13 repelling beads joined by 22 springs

Classical beads a to m move in three dimensions. Each of the springs ab, ae, ak, am, bc, bg, bh, cd, ck, cl, de, di, dm, ef, ej, fg, fh, fk, hi, hl, ij, ik has the energy r²/2, and each of the 78 pairs of beads adds 1/r, r being their distance. Springs can cross. Enclose the lowest energy E₀.

Bounds are rounded outwards (lower ones down, upper ones up), the best c down, and energies in other dimensions up. Unless stated otherwise, gaps come from the printed bounds, and shares of the gap are rounded so that they add up.

For any w > 0, 1/r ≥ m(w) − wr²/2 with m = (3/2)w^(1/3), and equality at w = 1/r³. Giving each pair a weight w leaves Σ m(w) plus a quadratic form in the positions, with the matrix Ω = L − L(w), where L is the springs' graph Laplacian and L(w) that of the weights. So Ω ⪰ 0 proves E₀ ≥ Σ m(w).

Equal weights. The degrees are 4, 4, 4, 4, 4, 4, 2, 4, 4, 2, 4, 2, 2, and det(λ − L) = λ(λ³ − 9λ² + 24λ − 17)(λ³ − 11λ² + 34λ − 29)²(λ³ − 13λ² + 52λ − 65). Its lowest nonzero root, 1.1206, must cover the eigenvalue 13w of L(w), so w = 0.0862 and E₀ ≥ 51.68.

Paths. There are 22, 42, 14 pairs at graph distances D = 1, 2, 3. Try w = c/D³. By Cauchy–Schwarz a pair's r² is at most D times the sum of r² along a shortest path, so it loads each spring there by c/D², shared equally among such paths. The loads, divided by c, are
ab cd ef hi: 1 + 5/4 + (8/3)/9 = 2.5463
bh de: 1 + 4/4 + 2/9 = 2.2222
ae bc di fh: 1 + 4/4 + (7/6)/9 = 2.1296
ak ck fk ik: 1 + 4/4 + (2/3)/9 = 2.0741
am bg cl dm ej fg hl ij: 1 + 3/4 + (5/2)/9 = 2.0278
Loads up to 1 keep Ω ⪰ 0, so c ≈ 0.3927. The unrounded c gives m ≈ 1.0985, 0.5492, 0.3662 and E₀ ≥ 52.36. Testing Ω directly allows c = 0.5327, for 57.96.

Free weights. E is convex in the Gram matrix of the beads, so its minimum in 12 dimensions is easy to find, and its unrounded distances give the best w, here rounded down.
pairs | D | r | w | m | r in 3D
ab cd ef hi | 1 | 1.540 | 0.273 | 0.9731 | 1.59
ae bc di fh | 1 | 1.337 | 0.418 | 1.1215 | 1.36
ak ck fk ik | 1 | 1.307 | 0.447 | 1.1469 | 1.19
am cl fg ij | 1 | 1.327 | 0.428 | 1.1304 | 1.33
bg dm ej hl | 1 | 1.321 | 0.433 | 1.1348 | 1.32
bh de | 1 | 1.400 | 0.364 | 1.0710 | 1.45
ac af ci fi | 2 | 1.769 | 0.18 | 0.8469 | 1.82
ad bf ch ei | 2 | 1.436 | 0.337 | 1.0438 | 1.48
ag cm fj il | 2 | 2.288 | 0.0835 | 0.6556 | 2.32
ah bi ce df | 2 | 2.301 | 0.082 | 0.6517 | 2.38
ai cf | 2 | 2.097 | 0.108 | 0.7143 | 2.17
aj cg fl im | 2 | 2.571 | 0.0588 | 0.5833 | 2.61
bd be dh eh | 2 | 2.214 | 0.0921 | 0.6774 | 2.35
bk dk ek hk | 2 | 1.505 | 0.293 | 0.9963 | 1.28
bl dj em gh | 2 | 1.952 | 0.134 | 0.7676 | 1.97
bm dl eg hj | 2 | 2.621 | 0.0555 | 0.5722 | 2.72
gk jk kl km | 2 | 2.221 | 0.0912 | 0.6752 | 2.09
al cj fm gi | 3 | 2.966 | 0.0383 | 0.5056 | 3.02
bj dg el hm | 3 | 3.211 | 0.0301 | 0.4666 | 3.31
gj gm jl lm | 3 | 3.568 | 0.022 | 0.4203 | 3.64
gl jm | 3 | 2.869 | 0.0423 | 0.5226 | 2.89
Ω has the diagonal 1.366, 1.396, 1.366, 1.396, 1.396, 1.366, 0.561, 1.396, 1.366, 0.561, 0.675, 0.561, 0.561, and exact elimination finds only the positive pivots 1.37, 1.01, 1.11, 0.870, 0.912, 0.763, 0.124, 0.08, 0.178, 0.003, 0.003, 0.002. So E₀ ≥ 62.09. Weights of 14 digits (0.01 s) give 62.12, and with the best of 150 descents in 3D,
62.12 ≤ E₀ ≤ 62.32.

Relative to the upper bound, the gap is 17% with equal weights, 16% with paths, 7.0% with the best c and 0.32% with free weights. The relaxed optimum spans 4 dimensions (numerically), with Σx² = 13.5, 7.30, 7.30, 0.748 along its principal axes. The trial has Σx² = 14.5, 7.58, 7.58. Of the gap, from unrounded values, 1.6% is the quadratic form Ω, and the tangents lose 98.4%, led by the rows of bk (51.9%), ak (21.0%) and gk (5.5%). The best energies found in 1D (83.55) and in 2D (65.62) obey the same bound.